Rotational levels of ¹¹⁴Cd³²S up to J = 80

For the ¹Σ⁺ state of ¹¹⁴Cd³²S, let ρ = r/(2.26 Å) > 0 be the scaled bond length and z = 1 − 1/ρ. At rotational quantum number J, in cm⁻¹,

H_J = 0.1322(−d²/dρ² + J(J + 1)/ρ²) + V, V = 266100z² − 393000z³ − 417000z⁴ − 781000z⁵ + 19000000z⁶.

The constant B = 0.1322 belongs to the reduced mass 24.965 u. V was fitted to CCSD(T)/def2-TZVPP energies from 2.05 to 2.60 Å (rms error 1 cm⁻¹ about its unrounded minimum) and made to keep a single well outside that range; the rounded numbers define H_J.

Bound the lowest eigenvalue E(J) for J ≤ 80, and the rotational constant B₀ = 0.1322⟨1/ρ²⟩ of the J = 0 state. All claims are about this model, not about experiment.

Bounds, including the coefficients of linear ones, the range of B₀'s percentage change and any figure marked "at least", are rounded outwards (lower ones down, upper ones up). Gaps and percentages come from the printed numbers.

By Sturm's theorem V ≥ 194800z² for all z < 1. The right side is Kratzer's potential, 194800/ρ² − 389600/ρ + 194800. Its 1/ρ² term joins the centrifugal one, leaving a Coulomb problem at any J. With g = 194800/0.1322 = 1473524.96 and n = ½ + √(g + (J + ½)²),

E(J) ≥ 194800·(1 − g/n²).

At J = 0, n = 1214.388468 and E ≥ 160.4; at J = 80, n = 1217.054648 and E ≥ 1012.2. The curve 194000z², also under V and with its own g = 1467473.52, gives a lower bound β on the next level when n is raised by 1.

Trial functions ρ^p exp(−bρ) have rational moments. For J = 0 take p = 1415.1 and b = 1413, so that (2830.2 − k)⟨zᵏ⁺¹⟩ = (4.2 − 2k)⟨zᵏ⟩ + k⟨zᵏ⁻¹⟩ and ⟨z⟩ = 0.00148, ⟨z²⟩ = 0.00035461, ⟨z³⟩ = 1.07×10⁻⁶, ⟨z⁴⟩ = 3.76×10⁻⁷, ⟨z⁵⟩ = 1.02×10⁻⁹ and ⟨z⁶⟩ = 6.63×10⁻¹⁰. The kinetic energy is 0.1322·1413²/2829.2 = 93.294 and ⟨V⟩ = 94.362 − 0.422 − 0.157 − 0.001 + 0.013. The sum ε, rounded up below, is an upper bound, and with the variance σ² Temple's lower bound is ε − σ²/(β − ε).

J | Kratzer's bound | p | b | ε | σ² | β | Temple's bound
0 | 160.4 | 1415.1 | 1413 | 187.09 | 41.5 | 479.5 | 186.94
20 | 215.8 | 1415.4 | 1413 | 242.46 | 41.4 | 534.8 | 242.31
40 | 376.7 | 1413.3 | 1410 | 403.15 | 41.6 | 695.3 | 403.00
60 | 642.4 | 1410.7 | 1406 | 668.79 | 41.9 | 960.4 | 668.63
80 | 1012.2 | 1406.7 | 1400 | 1038.72 | 42.3 | 1329.3 | 1038.56

At J = 80 the gap between the bounds, relative to the rotational energy 851.6, is 3.1% with Kratzer's curve (200 ms) and 0.019% with Temple's (70 ms, given β). Mixing in the powers ρ^(p−2) to ρ^(p+2) gives [1038.676750, 1038.676826], or 8.9×10⁻⁶% (5 ms, given β, p and b), and with ρ^(p−4) to ρ^(p+4) the gap is 1.2×10⁻⁷% (5 ms). Those nine functions give 187.051458 ≤ E(0) ≤ 187.051459, 242.417620 ≤ E(20) ≤ 242.417621, 403.111063 ≤ E(40) ≤ 403.111064, 668.744818 ≤ E(60) ≤ 668.744819 and 1038.676815 ≤ E(80) ≤ 1038.676816.

H_J is linear in λ = J(J + 1), so E is a minimum of linear functions and concave in λ. It lies above the chord from λ = 0 to 6480, and below the line given by the J = 0 trial function, whose ⟨1/ρ²⟩ is 2826²/(2830.2·2829.2). For all 81 values of J at once,

187.051 + 0.131423λ ≤ E(J) ≤ 187.09 + 0.131855λ.

At J = 40 (λ = 1640) this reads 402.58472 ≤ E ≤ 403.3322. The chord loses 0.53 there, against 26 for Kratzer's curve.

B₀ is the slope at λ = 0, so it lies between the slopes of the chords on either side. The operator is just as well defined for the unphysical λ = ±¼. Thirteen functions give E ≥ 187.0184955210 at λ = −¼, E ≤ 187.0514585023 at 0 and E ≥ 187.0844214752 at ¼, so 0.131851891 ≤ B₀ ≤ 0.131851926. Zero-point motion thus changes the rotational constant of ¹¹⁴Cd³²S by −0.2634% to −0.2632%. Dunham's first-order estimate, with ω = 2√(0.1322·266100) and a₁ = −393000/266100 − 2, is B + 3B²(1 + a₁)/ω = 0.13185380, too high by at least 1.8×10⁻⁶.

Concavity also makes the rigid rotor E(0) + B₀λ an upper bound. Its certified excess, beside the usual centrifugal estimate (0.1322²/266100)λ², is:

J | excess | estimate
20 | [0.011631, 0.011648] | 0.0115855
40 | [0.177495, 0.177555] | 0.176647
60 | [0.88456, 0.88470] | 0.87979
80 | [2.77489, 2.77513] | 2.7578

At J = 80 the estimate is too low by at least 0.017.

Gaps and ratios use the printed bounds unless stated. Intermediate decimals and uncertified values are each rounded from full precision.